# Second-order perturbation theory made rigorous with dressed annihilators: 6 electrons in 5 orbitals of acrylic acid with its O4–C3–O5–H9 dihedral at 0°

Acrylic acid (C₃H₄O₂, SMILES C=CC(=O)O, with its heavy atoms numbered from the left), with its O4–C3–O5–H9 dihedral at 0°. Bond lengths in Å: C2–C3 1.48; C3–O5 1.34. We keep 6 electrons in 5 localized RHF/6-31G orbitals, and freeze the other 32. Filled in the mean field: 1 = σ(C3–O5), 2 = σ(C2–C3), 3 = sp(O5). Empty: 4 = σ*(C3–O5), 5 = σ*(C2–C3). Only the repulsion integrals that round to at least 10 millihartree in size are kept, and the mean field of the others is included in h.

H = Σ h_pq E_pq + ½ Σ (pq|rs) (E_pq E_rs − δ_qr E_ps), where E_pq = a†_p↑ a_q↑ + a†_p↓ a_q↓. It is defined by these rounded integrals, in units of 5 millihartree, with h_pq = h_qp and (pq|rs) = (qp|rs) = (rs|pq). Any others are zero.
h11 = −776, h22 = −587, h33 = −676, h44 = −505, h55 = −369, h12 = −32, h13 = −57, h14 = 47, h23 = −8, h24 = −24, h25 = 52, h34 = 23, h35 = −10, h45 = 29
(11|11) = 168, (11|22) = 81, (11|33) = 119, (11|44) = 143, (11|55) = 81, (22|22) = 144, (22|33) = 57, (22|44) = 89, (22|55) = 131, (33|33) = 178, (33|44) = 106, (33|55) = 56, (44|44) = 136, (44|55) = 89, (55|55) = 129
(12|12) = 2, (13|13) = 7, (14|14) = 36, (15|15) = 3, (24|24) = 5, (25|25) = 31, (34|34) = 7, (45|45) = 6
(11|12) = 4, (11|13) = 5, (11|14) = −17, (11|15) = 3, (11|24) = 8, (11|25) = −18, (11|34) = −10, (11|35) = 2, (11|45) = −6, (22|12) = 2, (22|13) = 2, (22|14) = 17, (22|15) = −6, (22|23) = −3, (22|24) = −3, (22|25) = −4, (22|34) = −6, (22|45) = −3, (33|13) = 7, (33|14) = −33, (33|15) = 3, (33|23) = 3, (33|24) = 6, (33|25) = −7, (33|34) = 3, (33|35) = 6, (33|45) = −6, (44|12) = 3, (44|13) = 2, (44|14) = −4, (44|15) = 2, (44|24) = 5, (44|25) = −22, (44|34) = −8, (44|45) = −2, (55|14) = 17, (55|15) = −5, (55|23) = −3, (55|24) = −2, (55|34) = −6, (55|45) = −2
(12|14) = 2, (12|15) = −2, (12|24) = 3, (12|25) = −3, (12|45) = −2, (13|14) = −5, (13|34) = −5, (13|45) = −2, (14|15) = −3, (14|25) = −7, (14|34) = −3, (14|35) = −2, (14|45) = 3, (15|24) = −2, (15|45) = 3, (24|25) = −2, (24|45) = −4, (25|34) = 3, (25|45) = −2

Proved bounds are rounded outwards, and the gaps between them come from the printed numbers. Means, estimates and other approximate numbers below are rounded one at a time, so a list of them can miss its exact total in the last digit, and one that shows as zero may just be small.

The aim is to bound the lowest energy E of 6 electrons from below. The plan, which follows Hastings, is to square operators that annihilate the ground state to first order in the repulsion. Write E12 for E_pq with p = 1 and q = 2, n1 = E11, T12 = E12 + E21, a1 = a_1↑ and |A|² = A†A.

## Normal order about the mean field

The mean-field determinant Φ = |22200⟩ has the energy −2578, which is worked out below. Let i and j run over its filled orbitals and a and b over its empty ones, and count holes and excited electrons by x1 = 2 − n1, x2 = 2 − n2, x3 = 2 − n3, x4 = n4 and x5 = n5. Then
H = −2578 + F + V + V† + W,
where V = ½ Σ (ia|jb) E_ai E_bj excites two electrons:
V = 18 E41² − 3 E41E51 − 7 E41E52 − 3 E41E43 − 2 E41E53 + 1.5 E51² − 2 E51E42 + 2.5 E42² − 2 E42E52 + 15.5 E52² + 3 E52E43 + 3.5 E43²
W is the rest of the repulsion, written with operators X_pq (p ≤ q) that give zero on Φ: the de-excitations E_ia, the T_ij and T_ab, and δn_p, which is n_p less its value in Φ. It is Σ (pq|rs) X_pq† X_rs, with a factor ½ on each term in which neither X is a de-excitation. That leaves a one-electron operator F. It is the Fock operator, measured from Φ,
217 x1 + 169 x2 + 153 x3 + 123 x4 + 133 x5 − 26 T12 − 41 T13 − 8 T23 − T24 − T34 + 4 T45
less the self-repulsion that W gives to a single hole or excited electron, which is ½ Σ_k (ik|kj) or ½ Σ_c (ac|cb), summed over the orbitals on its own side:
F = 128.5 x1 + 96 x2 + 60.5 x3 + 52 x4 + 65.5 x5 − 23 T12 − 35 T13 − 8 T23 − T24 − T34 + 6 T45

## A trial state

H is small enough to diagonalize numerically, so we use the ground state and its energy to choose a short trial state, allowing up to seven configurations and 26 determinants in all. For an upper bound, mix these configurations, where |↑2↓20⟩ means a†_1↑ a†_2↑ a†_2↓ a†_3↓ a†_4↑ a†_4↓ acting on the vacuum, and so on:
φ1 = |22200⟩
φ2 = |02220⟩
φ3 = |20202⟩
φ4 = |↑↑2↓↓⟩ + |↑↓2↑↓⟩ − 2|↑↓2↓↑⟩ − 2|↓↑2↑↓⟩ + |↓↑2↓↑⟩ + |↓↓2↑↑⟩
φ5 = |↑2↓20⟩ − |↓2↑20⟩
φ6 = |22020⟩
φ7 = |2↑↑↓↓⟩ − |2↑↓↑↓⟩ − |2↓↑↓↑⟩ + |2↓↓↑↑⟩
The determinant |22200⟩ has the energy −2·776 − 2·587 − 2·676 + 168 + 144 + 178 + 4·81 + 4·119 + 4·57 − 2·2 − 2·7 = −2578. By the Slater–Condon rules, the lower triangle of ⟨φi|H + 2578|φj⟩ is
φ1: 0
φ2: 36, 484
φ3: 31, 0, 415
φ4: 42, 30, 30, 5670
φ5: 6, −78, 0, 18, 846
φ6: 7, 7, 0, 0, −82, 456
φ7: 12, 0, 12, −210, 24, 12, 1670
Take ψ = 500 φ1 − 38 φ2 − 37 φ3 − 3 φ4 − 8 φ5 − 8 φ6 − 4 φ7. Then ⟨ψ|H + 2578|ψ⟩ = −1403375 and ⟨ψ|ψ⟩ = 253177, so E ≤ −2578 − 1403375/253177 ≤ −2583.54.

For comparison, second-order perturbation theory lowers the energy by Σ (ia|jb)(2 (ia|jb) − (ib|ja))/(ε_a + ε_b − ε_i − ε_j). With the diagonal of the Fock matrix as ε, and one term for each set of orbitals, that is 1296/680 + 18/690 + 156/642 + 18/616 + 16/626 + 9/700 + 25/584 + 8/594 + 36/578 + 961/604 + 49/552 ≈ 4.04. It is an estimate, and not a bound in either direction.

## Dropping the rest of the repulsion

W gives zero on Φ, so dropping it costs nothing at first order. But it has to be nonnegative, and the factor ½, or the rounding of the integrals, can spoil that. Here T12² has the coefficient 1, |E24|² has 5 and each of their cross terms 3, whose square is more than the product. Add a little of some |X|², and pay for that out of F, using |E_ia|² ≤ x_i + x_a, δn_p² ≤ 2 x_p, and T_pq² ≤ 2 x_p + 2 x_q for two filled or two empty orbitals. Where W has some to spare, it can give to F instead, because an integer q has q² ≥ ±q. We tune these amounts numerically for the best bound, together with the weights of the squares in the next section.

Since the δn add up to zero, δn5 can be eliminated, and an exact Cholesky factorization of the coefficients then shows that
W + 1.8 δn1² + 1.9 δn5² + 1.1 T12² + 2.9 T13² + 6.4|E14|² + 5.4|E15|² + 1.7 T23² + 6.5|E24|² + 2.8|E34|² + 4.8|E35|² + 0.4 T45² − 1.9 δn2² ≥ 0.
The terms after W are at most 23.4 x1 + 10.2 x2 + 16.8 x3 + 16.5 x4 + 14.8 x5, which comes out of F.

## Dressing the annihilators

To first order the ground state is (1 − ½ Σ t_iajb E_ai E_bj) Φ, for some amplitudes t. To that order it is annihilated by a_a + θ_a and by a_i† + θ_i, where
θ_a = Σ t_iajb a_i E_bj (summed over i, j, b) and θ_i = −Σ t_iajb a_a† E_bj (summed over a, j, b).
Square each of these with a weight w_p, and add its partner w_p |θ_p†|², and the same for spin down. The squares contain w_p x_p, which comes out of F. Their cross terms add up to exactly V + V† if
t_iajb = (ia|jb)/(w_i + w_a + w_j + w_b).
What remains is the anticommutator w_p (θ†θ + θθ†), in which the partner has cancelled the terms with six fermion operators. To bound it, expand θ = Σ c_m m, where each m is a different product of three operators that create holes or excited electrons. Each m†m + mm† is at most 1. If m and m′ have no factor in common, m† anticommutes with m′. If they share one or two factors, their cross terms are at most ½ |c c′| or |c c′| times the number of holes and excited electrons in the spin orbitals that they don't share.

The constants add up to the second-order formula with w_a in place of ε_a and −w_i in place of ε_i, so the weights should be as large as F allows. Its coefficients of x, after paying for W, are (105.1, 85.8, 43.7, 35.5, 50.7). There are as many holes as excited electrons, so a chemical potential can move any amount from one side to the other. Only the sums w_i + w_a matter, and the tightest limit is about w3 + w4 ≤ 79.2. It can be worth exceeding a limit, but then the leftover one-electron operator goes negative, and that is paid for below. To avoid that, some must also be kept back for the cross terms, and a term b T_pq between two filled or two empty orbitals needs the amounts kept back from them to have a product of about b² or more. We alternate between tuning and adjusting what is kept back for the cross terms, and stop after three adjustments. Tuning the weights numerically, together with the changes to W, gives
w1 = 72, w2 = 71, w3 = 11, w4 = 11, w5 = 24
The second-order formula then gives 1296/166 + 18/179 + 156/178 + 18/105 + 16/118 + 9/192 + 25/164 + 8/177 + 36/117 + 961/190 + 49/44 ≈ 15.81.
With Σ for the sum over the two spins, and rounding up,
θ1 = −(36/166) a4†E41 + (3/179) a4†E51 + (7/178) a4†E52 + (3/105) a4†E43 + (2/118) a4†E53 + (3/179) a5†E41 − (3/192) a5†E51 + (2/178) a5†E42
72 Σ (θ1†θ1 + θ1θ1†) ≤ 7.45 + 1.56 x1 + 1.07 x2 + 1.08 x3 + 2.06 x4 + 2.21 x5
θ2 = (2/178) a4†E51 − (5/164) a4†E42 + (2/177) a4†E52 + (7/178) a5†E41 + (2/177) a5†E42 − (31/190) a5†E52 − (3/117) a5†E43
71 Σ (θ2†θ2 + θ2θ2†) ≤ 4.49 + 0.9 x1 + x2 + 0.64 x3 + 1.89 x4 + 1.69 x5
θ3 = (3/105) a4†E41 − (3/117) a4†E52 − (7/44) a4†E43 + (2/118) a5†E41
11 Σ (θ3†θ3 + θ3θ3†) ≤ 0.62 + 0.11 x1 + 0.07 x2 + 0.13 x3 + 0.1 x4 + 0.11 x5
θ4 = (36/166) a1E41 − (3/179) a1E51 − (7/178) a1E52 − (3/105) a1E43 − (2/118) a1E53 − (2/178) a2E51 + (5/164) a2E42 − (2/177) a2E52 − (3/105) a3E41 + (3/117) a3E52 + (7/44) a3E43
11 Σ (θ4†θ4 + θ4θ4†) ≤ 1.76 + 0.98 x1 + 0.42 x2 + 0.9 x3 + 0.32 x4 + 0.38 x5
θ5 = −(3/179) a1E41 + (3/192) a1E51 − (2/178) a1E42 − (7/178) a2E41 − (2/177) a2E42 + (31/190) a2E52 + (3/117) a2E43 − (2/118) a3E41
24 Σ (θ5†θ5 + θ5θ5†) ≤ 1.52 + 0.45 x1 + 0.48 x2 + 0.26 x3 + 0.48 x4 + 0.33 x5

Subtracting all this leaves the one-electron operator
29.1 x1 + 11.76 x2 + 29.69 x3 + 19.65 x4 + 21.98 x5 − 23 T12 − 35 T13 − 8 T23 − T24 − T34 + 6 T45
It is zero in Φ. Filling the lowest eigenvectors of its matrix, with their eigenvalues bounded in exact arithmetic, shows that it is never below −0.5. Hence
E ≥ −2578 − 7.45 − 4.49 − 0.62 − 1.76 − 1.52 − 0.5 = −2594.34

The lower bound is at most 10.80 below the upper bound. Evaluating each nonnegative part in ψ shows where that slack lies.

| part | slack |
| --- | --- |
| the squares of the dressed operators | 6.82 |
| their partners | 0.09 |
| the bounds on the anticommutators | 0.25 |
| the dropped W, and the bounds on the terms added to it | 2.31 |
| the leftover one-electron operator | 1.33 |

We also tried keeping parts of |E14|², |E25|² and |E34|² back from W and dressing them too, but that raised the bound by only about 0.03, so we stay with the simpler proof. For such a try we roughly estimate each de-excitation's gain, and take up to four, in the order of their orbitals, from those whose estimates are over 8% of the largest.

## Result

So −2594.34 ≤ E ≤ −2583.54 is proved for this Hamiltonian. The window is 10.80 wide (about 54 millihartree), against the 5.54 by which the upper bound lies below the mean-field determinant. Diagonalizing in floating point gives E ≈ −2583.77, which isn't part of the proof.

# The same method for 6 electrons in 5 orbitals of acrylic acid with its O4–C3–O5–H9 dihedral at 60°

Acrylic acid (C₃H₄O₂, SMILES C=CC(=O)O, with its heavy atoms numbered from the left), turned about its C3–O5 bond so that the dihedral O4–C3–O5–H9 is 60° (from 0°). Bond lengths in Å: C2–C3 1.48; C3–O5 1.34. We keep 6 electrons in 5 localized RHF/6-31G orbitals, and freeze the other 32. Filled in the mean field: 1 = σ(C3–O5), 2 = σ(C2–C3), 3 = sp(O5). Empty: 4 = σ*(C3–O5), 5 = σ*(C2–C3).

H = Σ h_pq E_pq + ½ Σ (pq|rs) (E_pq E_rs − δ_qr E_ps), where E_pq = a†_p↑ a_q↑ + a†_p↓ a_q↓. It is defined by these rounded integrals, in units of 5 millihartree, with h_pq = h_qp and (pq|rs) = (qp|rs) = (rs|pq). Any others are zero.
h11 = −773, h22 = −585, h33 = −671, h44 = −504, h55 = −368, h12 = −34, h13 = −59, h14 = 45, h23 = −3, h24 = −23, h25 = 53, h34 = 24, h35 = −5, h45 = 27
(11|11) = 168, (11|22) = 81, (11|33) = 118, (11|44) = 143, (11|55) = 82, (22|22) = 144, (22|33) = 56, (22|44) = 89, (22|55) = 131, (33|33) = 176, (33|44) = 106, (33|55) = 56, (44|44) = 136, (44|55) = 90, (55|55) = 129
(12|12) = 2, (13|13) = 7, (14|14) = 36, (15|15) = 3, (24|24) = 5, (25|25) = 31, (34|34) = 7, (45|45) = 6
(11|12) = 4, (11|13) = 6, (11|14) = −17, (11|15) = 3, (11|24) = 8, (11|25) = −18, (11|34) = −10, (11|35) = 1, (11|45) = −6, (22|12) = 2, (22|13) = 1, (22|14) = 17, (22|15) = −6, (22|23) = −2, (22|24) = −3, (22|25) = −4, (22|34) = −6, (22|45) = −3, (33|12) = 1, (33|13) = 7, (33|14) = −32, (33|15) = 4, (33|23) = 2, (33|24) = 6, (33|25) = −7, (33|34) = 4, (33|35) = 2, (33|45) = −6, (44|12) = 3, (44|13) = 2, (44|14) = −4, (44|15) = 3, (44|24) = 5, (44|25) = −22, (44|34) = −9, (44|35) = 1, (44|45) = −2, (55|12) = 1, (55|14) = 17, (55|15) = −5, (55|23) = −2, (55|24) = −2, (55|25) = −1, (55|34) = −6, (55|45) = −1
(12|14) = 2, (12|15) = −2, (12|24) = 3, (12|25) = −3, (12|34) = −1, (12|45) = −2, (13|14) = −5, (13|25) = 1, (13|34) = −5, (13|35) = 1, (13|45) = −1, (14|15) = −3, (14|23) = −1, (14|24) = −2, (14|25) = −7, (14|34) = −3, (14|35) = −1, (14|45) = 3, (15|24) = −2, (15|25) = −1, (15|45) = 3, (23|34) = 1, (24|25) = −2, (24|45) = −4, (25|34) = 3, (25|35) = −1, (25|45) = −2, (34|35) = −1, (35|45) = −1

The aim is to bound the lowest energy E of 6 electrons from below.

## Normal order about the mean field

The mean-field determinant Φ = |22200⟩ has the energy −2568, which is worked out below. Let i and j run over its filled orbitals and a and b over its empty ones, and count holes and excited electrons by x1 = 2 − n1, x2 = 2 − n2, x3 = 2 − n3, x4 = n4 and x5 = n5. Then
H = −2568 + F + V + V† + W,
where V = ½ Σ (ia|jb) E_ai E_bj excites two electrons:
V = 18 E41² − 3 E41E51 − 2 E41E42 − 7 E41E52 − 3 E41E43 − E41E53 + 1.5 E51² − 2 E51E42 − E51E52 + 2.5 E42² − 2 E42E52 + 15.5 E52² + 3 E52E43 − E52E53 + 3.5 E43² − E43E53
W is the rest of the repulsion, written with operators X_pq (p ≤ q) that give zero on Φ: the de-excitations E_ia, the T_ij and T_ab, and δn_p, which is n_p less its value in Φ. That leaves a one-electron operator F. It is the Fock operator, measured from Φ,
216 x1 + 169 x2 + 154 x3 + 124 x4 + 136 x5 − 26 T12 − 44 T13 + T15 − 3 T23 − T24 + T25 + T34 − T35 + 3 T45
less the self-repulsion that W gives to a single hole or excited electron, which is ½ Σ_k (ik|kj) or ½ Σ_c (ac|cb), summed over the orbitals on its own side:
F = 127.5 x1 + 96 x2 + 62.5 x3 + 53 x4 + 68.5 x5 − 23 T12 − 37.5 T13 + T15 − 3 T23 − T24 + T25 + T34 − T35 + 4.5 T45

## A trial state

H is small enough to diagonalize numerically, so we use the ground state and its energy to choose a short trial state, allowing up to seven configurations and 26 determinants in all. For an upper bound, mix these configurations, where |↑2↓20⟩ means a†_1↑ a†_2↑ a†_2↓ a†_3↓ a†_4↑ a†_4↓ acting on the vacuum, and so on:
φ1 = |22200⟩
φ2 = |02220⟩
φ3 = |20202⟩
φ4 = |↑↑2↓↓⟩ + |↑↓2↑↓⟩ − 2|↑↓2↓↑⟩ − 2|↓↑2↑↓⟩ + |↓↑2↓↑⟩ + |↓↓2↑↑⟩
φ5 = |↑2↓20⟩ − |↓2↑20⟩
φ6 = |22020⟩
φ7 = |2↑↑↓↓⟩ − |2↑↓↑↓⟩ − |2↓↑↓↑⟩ + |2↓↓↑↑⟩
The determinant |22200⟩ has the energy −2·773 − 2·585 − 2·671 + 168 + 144 + 176 + 4·81 + 4·118 + 4·56 − 2·2 − 2·7 = −2568. By the Slater–Condon rules, the lower triangle of ⟨φi|H + 2568|φj⟩ is
φ1: 0
φ2: 36, 484
φ3: 31, 0, 421
φ4: 42, 30, 30, 5706
φ5: 6, −86, 0, 18, 848
φ6: 7, 7, 0, 0, −88, 458
φ7: 12, 0, 12, −222, 24, 12, 1690
Take ψ = 500 φ1 − 38 φ2 − 36 φ3 − 3 φ4 − 8 φ5 − 8 φ6 − 4 φ7. Then ⟨ψ|H + 2568|ψ⟩ = −1400190 and ⟨ψ|ψ⟩ = 253104, so E ≤ −2568 − 1400190/253104 ≤ −2573.53.

For comparison, second-order perturbation theory lowers the energy by Σ (ia|jb)(2 (ia|jb) − (ib|ja))/(ε_a + ε_b − ε_i − ε_j). With the diagonal of the Fock matrix as ε, and one term for each set of orbitals, that is 1296/680 + 18/692 + 8/633 + 156/645 + 18/618 + 4/630 + 9/704 + 2/657 + 25/586 + 8/598 + 36/583 + 961/610 + 2/595 + 49/556 + 2/568 ≈ 4.03.

## Dropping the rest of the repulsion

W gives zero on Φ, so dropping it costs nothing at first order. But it has to be nonnegative, and the factor ½, or the rounding of the integrals, can spoil that. Here T12² has the coefficient 1, |E24|² has 5 and each of their cross terms 3, whose square is more than the product. Add a little of some |X|², and pay for that out of F, using |E_ia|² ≤ x_i + x_a, δn_p² ≤ 2 x_p, and T_pq² ≤ 2 x_p + 2 x_q for two filled or two empty orbitals. Where W has some to spare, it can give to F instead, because an integer q has q² ≥ ±q.

Since the δn add up to zero, δn5 can be eliminated, and an exact Cholesky factorization of the coefficients then shows that
W + δn4² + 2 δn5² + 1.3 T12² + 2.1 T13² + 1.1|E14|² + 3.7|E15|² + 1.1 T23² + 4.8|E24|² + 5|E34|² + 2.4|E35|² + T45² − 1.9 δn2² ≥ 0.
The terms after W are at most 11.6 x1 + 7.7 x2 + 13.8 x3 + 14.9 x4 + 12.1 x5, which comes out of F.

## Dressing the annihilators

The constants add up to the second-order formula with w_a in place of ε_a and −w_i in place of ε_i, so the weights should be as large as F allows. Its coefficients of x, after paying for W, are (115.9, 88.3, 48.7, 38.1, 56.4). Only the sums w_i + w_a matter, and the tightest limit is about w3 + w4 ≤ 86.8. It can be worth exceeding a limit, but then the leftover one-electron operator goes negative, and that is paid for below. Tuning the weights numerically, together with the changes to W, gives
w1 = 83, w2 = 82, w3 = 12, w4 = 12, w5 = 24
The second-order formula then gives 1296/190 + 18/202 + 8/189 + 156/201 + 18/119 + 4/131 + 9/214 + 2/213 + 25/188 + 8/200 + 36/130 + 961/212 + 2/142 + 49/48 + 2/60 ≈ 14.01.
With Σ for the sum over the two spins, and rounding up,
θ1 = −(36/190) a4†E41 + (3/202) a4†E51 + (2/189) a4†E42 + (7/201) a4†E52 + (3/119) a4†E43 + (1/131) a4†E53 + (3/202) a5†E41 − (3/214) a5†E51 + (2/201) a5†E42 + (1/213) a5†E52
83 Σ (θ1†θ1 + θ1θ1†) ≤ 6.54 + 1.45 x1 + 1.16 x2 + 0.77 x3 + 1.79 x4 + 1.88 x5
θ2 = (2/189) a4†E41 + (2/201) a4†E51 − (5/188) a4†E42 + (2/200) a4†E52 + (7/201) a5†E41 + (1/213) a5†E51 + (2/200) a5†E42 − (31/212) a5†E52 − (3/130) a5†E43 + (1/142) a5†E53
82 Σ (θ2†θ2 + θ2θ2†) ≤ 4.18 + x1 + 1.1 x2 + 0.75 x3 + 1.89 x4 + 1.71 x5
θ3 = (3/119) a4†E41 − (3/130) a4†E52 − (7/48) a4†E43 + (1/60) a4†E53 + (1/131) a5†E41 + (1/142) a5†E52 + (1/60) a5†E43
12 Σ (θ3†θ3 + θ3θ3†) ≤ 0.57 + 0.09 x1 + 0.08 x2 + 0.12 x3 + 0.15 x4 + 0.16 x5
θ4 = (36/190) a1E41 − (3/202) a1E51 − (2/189) a1E42 − (7/201) a1E52 − (3/119) a1E43 − (1/131) a1E53 − (2/189) a2E41 − (2/201) a2E51 + (5/188) a2E42 − (2/200) a2E52 − (3/119) a3E41 + (3/130) a3E52 + (7/48) a3E43 − (1/60) a3E53
12 Σ (θ4†θ4 + θ4θ4†) ≤ 1.52 + 0.91 x1 + 0.45 x2 + 0.82 x3 + 0.29 x4 + 0.34 x5
θ5 = −(3/202) a1E41 + (3/214) a1E51 − (2/201) a1E42 − (1/213) a1E52 − (7/201) a2E41 − (1/213) a2E51 − (2/200) a2E42 + (31/212) a2E52 + (3/130) a2E43 − (1/142) a2E53 − (1/131) a3E41 − (1/142) a3E52 − (1/60) a3E43
24 Σ (θ5†θ5 + θ5θ5†) ≤ 1.23 + 0.41 x1 + 0.5 x2 + 0.31 x3 + 0.41 x4 + 0.3 x5

Subtracting all this leaves the one-electron operator
29.04 x1 + 3.01 x2 + 33.93 x3 + 21.57 x4 + 28.01 x5 − 23 T12 − 37.5 T13 + T15 − 3 T23 − T24 + T25 + T34 − T35 + 4.5 T45
It is zero in Φ. Filling the lowest eigenvectors of its matrix, with their eigenvalues bounded in exact arithmetic, shows that it is never below −0.34. Hence
E ≥ −2568 − 6.54 − 4.18 − 0.57 − 1.52 − 1.23 − 0.34 = −2582.38

The lower bound is at most 8.85 below the upper bound.

| part | slack |
| --- | --- |
| the squares of the dressed operators | 5.37 |
| their partners | 0.08 |
| the bounds on the anticommutators | 0.24 |
| the dropped W, and the bounds on the terms added to it | 2.03 |
| the leftover one-electron operator | 1.13 |

We also tried keeping parts of |E14|², |E25|² and |E34|² back from W and dressing them too, but tuning showed that little or nothing is worth keeping, so we stay with the simpler proof.

## Result

So −2582.38 ≤ E ≤ −2573.53 is proved for this Hamiltonian. The window is 8.85 wide (about 44 millihartree), against the 5.53 by which the upper bound lies below the mean-field determinant. Diagonalizing in floating point gives E ≈ −2573.85, which isn't part of the proof.

# The same method for 6 electrons in 5 orbitals of acrylic acid with its O4–C3–O5–H9 dihedral at 180°

Acrylic acid (C₃H₄O₂, SMILES C=CC(=O)O, with its heavy atoms numbered from the left), turned about its C3–O5 bond so that the dihedral O4–C3–O5–H9 is 180° (from 0°). Bond lengths in Å: C2–C3 1.48; C3–O5 1.34. We keep 6 electrons in 5 localized RHF/6-31G orbitals, and freeze the other 32. Filled in the mean field: 1 = σ(C3–O5), 2 = σ(C2–C3), 3 = sp(O5). Empty: 4 = σ*(C3–O5), 5 = σ*(C2–C3). Only the repulsion integrals that round to at least 10 millihartree in size are kept, and the mean field of the others is included in h.

H = Σ h_pq E_pq + ½ Σ (pq|rs) (E_pq E_rs − δ_qr E_ps), where E_pq = a†_p↑ a_q↑ + a†_p↓ a_q↓. It is defined by these rounded integrals, in units of 5 millihartree, with h_pq = h_qp and (pq|rs) = (qp|rs) = (rs|pq). Any others are zero.
h11 = −776, h22 = −580, h33 = −666, h44 = −504, h55 = −366, h12 = −30, h13 = −48, h14 = 47, h15 = −4, h23 = 16, h24 = −23, h25 = 54, h34 = 26, h35 = 2, h45 = 28
(11|11) = 168, (11|22) = 81, (11|33) = 119, (11|44) = 143, (11|55) = 82, (22|22) = 144, (22|33) = 52, (22|44) = 89, (22|55) = 131, (33|33) = 179, (33|44) = 106, (33|55) = 54, (44|44) = 136, (44|55) = 90, (55|55) = 128
(12|12) = 2, (13|13) = 7, (14|14) = 36, (15|15) = 3, (24|24) = 5, (25|25) = 31, (34|34) = 7, (45|45) = 6
(11|12) = 3, (11|13) = 5, (11|14) = −17, (11|15) = 4, (11|23) = −3, (11|24) = 8, (11|25) = −18, (11|34) = −10, (11|45) = −6, (22|13) = −3, (22|14) = 17, (22|15) = −7, (22|24) = −3, (22|25) = −3, (22|34) = −7, (22|35) = 4, (22|45) = −2, (33|13) = 7, (33|14) = −33, (33|15) = 5, (33|24) = 6, (33|25) = −8, (33|34) = 3, (33|35) = −9, (33|45) = −5, (44|12) = 3, (44|13) = 2, (44|14) = −4, (44|15) = 3, (44|23) = −2, (44|24) = 5, (44|25) = −22, (44|34) = −8, (44|45) = −2, (55|13) = −3, (55|14) = 17, (55|15) = −5, (55|24) = −2, (55|34) = −7, (55|35) = 4
(12|14) = 3, (12|15) = −2, (12|24) = 3, (12|25) = −3, (12|45) = −2, (13|14) = −5, (13|34) = −5, (14|15) = −3, (14|24) = −2, (14|25) = −7, (14|34) = −2, (14|35) = 4, (14|45) = 4, (15|24) = −2, (15|45) = 3, (23|25) = 2, (24|25) = −2, (24|45) = −4, (25|34) = 2, (25|45) = −2

The aim is to bound the lowest energy E of 6 electrons from below.

## Normal order about the mean field

The mean-field determinant Φ = |22200⟩ has the energy −2563, which is worked out below. Let i and j run over its filled orbitals and a and b over its empty ones, and count holes and excited electrons by x1 = 2 − n1, x2 = 2 − n2, x3 = 2 − n3, x4 = n4 and x5 = n5. Then
H = −2563 + F + V + V† + W,
where V = ½ Σ (ia|jb) E_ai E_bj excites two electrons:
V = 18 E41² − 3 E41E51 − 2 E41E42 − 7 E41E52 − 2 E41E43 + 4 E41E53 + 1.5 E51² − 2 E51E42 + 2.5 E42² − 2 E42E52 + 15.5 E52² + 2 E52E43 + 3.5 E43²
W is the rest of the repulsion, written with operators X_pq (p ≤ q) that give zero on Φ: the de-excitations E_ia, the T_ij and T_ab, and δn_p, which is n_p less its value in Φ. That leaves a one-electron operator F. It is the Fock operator, measured from Φ,
217 x1 + 172 x2 + 152 x3 + 124 x4 + 134 x5 − 27 T12 − 42 T13 − T15 + 10 T23 − T24 + T25 − T35 + 7 T45
less the self-repulsion that W gives to a single hole or excited electron, which is ½ Σ_k (ik|kj) or ½ Σ_c (ac|cb), summed over the orbitals on its own side:
F = 128.5 x1 + 99 x2 + 59 x3 + 53 x4 + 67 x5 − 25.5 T12 − 36 T13 − T15 + 10 T23 − T24 + T25 − T35 + 8 T45

## A trial state

H is small enough to diagonalize numerically, so we use the ground state and its energy to choose a short trial state, allowing up to seven configurations and 26 determinants in all. For an upper bound, mix these configurations, where |↑2↓20⟩ means a†_1↑ a†_2↑ a†_2↓ a†_3↓ a†_4↑ a†_4↓ acting on the vacuum, and so on:
φ1 = |22200⟩
φ2 = |02220⟩
φ3 = |20202⟩
φ4 = |↑↑2↓↓⟩ + |↑↓2↑↓⟩ − 2|↑↓2↓↑⟩ − 2|↓↑2↑↓⟩ + |↓↑2↓↑⟩ + |↓↓2↑↑⟩
φ5 = |↑2↓20⟩ − |↓2↑20⟩
φ6 = |22020⟩
φ7 = |↑2↑↓↓⟩ − |↑2↓↓↑⟩ − |↓2↑↑↓⟩ + |↓2↓↑↑⟩
The determinant |22200⟩ has the energy −2·776 − 2·580 − 2·666 + 168 + 144 + 179 + 4·81 + 4·119 + 4·52 − 2·2 − 2·7 = −2563. By the Slater–Condon rules, the lower triangle of ⟨φi|H + 2563|φj⟩ is
φ1: 0
φ2: 36, 486
φ3: 31, 0, 422
φ4: 42, 30, 30, 5730
φ5: 4, −82, 0, 12, 848
φ6: 7, 7, 0, 0, −86, 457
φ7: −16, −16, 0, −66, 38, 0, 2086
Take ψ = 500 φ1 − 37 φ2 − 36 φ3 − 3 φ4 − 7 φ5 − 8 φ6 + 4 φ7. Then ⟨ψ|H + 2563|ψ⟩ = −1384136 and ⟨ψ|ψ⟩ = 252999, so E ≤ −2563 − 1384136/252999 ≤ −2568.47.

For comparison, second-order perturbation theory lowers the energy by Σ (ia|jb)(2 (ia|jb) − (ib|ja))/(ε_a + ε_b − ε_i − ε_j). With the diagonal of the Fock matrix as ε, and one term for each set of orbitals, that is 1296/682 + 18/692 + 8/637 + 156/647 + 8/617 + 64/627 + 9/702 + 25/592 + 8/602 + 16/582 + 961/612 + 49/552 ≈ 4.05.

## Dropping the rest of the repulsion

W gives zero on Φ, so dropping it costs nothing at first order. But it has to be nonnegative, and the factor ½, or the rounding of the integrals, can spoil that. Here δn3² has the coefficient 89.5, |E35|² has 0 and each of their cross terms −9, whose square is more than the product. Add a little of some |X|², and pay for that out of F, using |E_ia|² ≤ x_i + x_a, δn_p² ≤ 2 x_p, and T_pq² ≤ 2 x_p + 2 x_q for two filled or two empty orbitals. Where W has some to spare, it can give to F instead, because an integer q has q² ≥ ±q.

Since the δn add up to zero, δn5 can be eliminated, and an exact Cholesky factorization of the coefficients then shows that
W + 1.2 δn1² + 0.1 δn4² + 3.3 δn5² + 1.4 T12² + 1.8 T13² + 5.2|E14|² + 7.5|E15|² + 1.2 T23² + 4.1|E24|² + 4|E34|² + 7.7|E35|² + T45² − 1.7 δn2² − 4.1(δn1 + δn4)² ≥ 0.
Use (δn1 + δn4)² ≥ −x1 + x4. The terms after W are at most 25.6 x1 + 7.6 x2 + 17.7 x3 + 11.4 x4 + 23.8 x5, which comes out of F.

## Dressing the annihilators

The constants add up to the second-order formula with w_a in place of ε_a and −w_i in place of ε_i, so the weights should be as large as F allows. Its coefficients of x, after paying for W, are (102.9, 91.4, 41.3, 41.6, 43.2). Only the sums w_i + w_a matter, and the tightest limit is about w3 + w4 ≤ 82.9. It can be worth exceeding a limit, but then the leftover one-electron operator goes negative, and that is paid for below. Tuning the weights numerically, together with the changes to W, gives
w1 = 61, w2 = 62, w3 = 5.5, w4 = 10, w5 = 5.5
The second-order formula then gives 1296/142 + 18/137.5 + 8/143 + 156/138.5 + 8/86.5 + 64/82 + 9/133 + 25/144 + 8/139.5 + 16/83 + 961/135 + 49/31 ≈ 20.50.
With Σ for the sum over the two spins, and rounding up,
θ1 = −(36/142) a4†E41 + (3/137.5) a4†E51 + (2/143) a4†E42 + (7/138.5) a4†E52 + (2/86.5) a4†E43 − (4/82) a4†E53 + (3/137.5) a5†E41 − (3/133) a5†E51 + (2/138.5) a5†E42
61 Σ (θ1†θ1 + θ1θ1†) ≤ 9.19 + 2.57 x1 + 1.94 x2 + 2.1 x3 + 3.36 x4 + 3.8 x5
θ2 = (2/143) a4†E41 + (2/138.5) a4†E51 − (5/144) a4†E42 + (2/139.5) a4†E52 + (7/138.5) a5†E41 + (2/139.5) a5†E42 − (31/135) a5†E52 − (2/83) a5†E43
62 Σ (θ2†θ2 + θ2θ2†) ≤ 7.42 + 1.37 x1 + 1.4 x2 + 0.7 x3 + 2.69 x4 + 2.46 x5
θ3 = (2/86.5) a4†E41 − (2/83) a4†E52 − (7/31) a4†E43 − (4/82) a5†E41
5.5 Σ (θ3†θ3 + θ3θ3†) ≤ 0.64 + 0.13 x1 + 0.05 x2 + 0.12 x3 + 0.13 x4 + 0.12 x5
θ4 = (36/142) a1E41 − (3/137.5) a1E51 − (2/143) a1E42 − (7/138.5) a1E52 − (2/86.5) a1E43 + (4/82) a1E53 − (2/143) a2E41 − (2/138.5) a2E51 + (5/144) a2E42 − (2/139.5) a2E52 − (2/86.5) a3E41 + (2/83) a3E52 + (7/31) a3E43
10 Σ (θ4†θ4 + θ4θ4†) ≤ 2.58 + 1.56 x1 + 0.73 x2 + 1.45 x3 + 0.58 x4 + 0.72 x5
θ5 = −(3/137.5) a1E41 + (3/133) a1E51 − (2/138.5) a1E42 − (7/138.5) a2E41 − (2/139.5) a2E42 + (31/135) a2E52 + (2/83) a2E43 + (4/82) a3E41
5.5 Σ (θ5†θ5 + θ5θ5†) ≤ 0.71 + 0.2 x1 + 0.21 x2 + 0.11 x3 + 0.2 x4 + 0.13 x5

Subtracting all this leaves the one-electron operator
36.07 x1 + 25.07 x2 + 31.32 x3 + 24.64 x4 + 30.47 x5 − 25.5 T12 − 36 T13 − T15 + 10 T23 − T24 + T25 − T35 + 8 T45
It is zero in Φ. Filling the lowest eigenvectors of its matrix, with their eigenvalues bounded in exact arithmetic, shows that it is never below −0.67. Hence
E ≥ −2563 − 9.19 − 7.42 − 0.64 − 2.58 − 0.71 − 0.67 = −2584.21

The lower bound is at most 15.74 below the upper bound.

| part | slack |
| --- | --- |
| the squares of the dressed operators | 11.19 |
| their partners | 0.11 |
| the bounds on the anticommutators | 0.35 |
| the dropped W, and the bounds on the terms added to it | 2.22 |
| the leftover one-electron operator | 1.87 |

We also tried keeping parts of |E14|², |E25|² and |E34|² back from W and dressing them too, but tuning showed that little or nothing is worth keeping, so we stay with the simpler proof.

## Result

So −2584.21 ≤ E ≤ −2568.47 is proved for this Hamiltonian. The window is 15.74 wide (about 79 millihartree), against the 5.47 by which the upper bound lies below the mean-field determinant. Diagonalizing in floating point gives E ≈ −2568.82, which isn't part of the proof.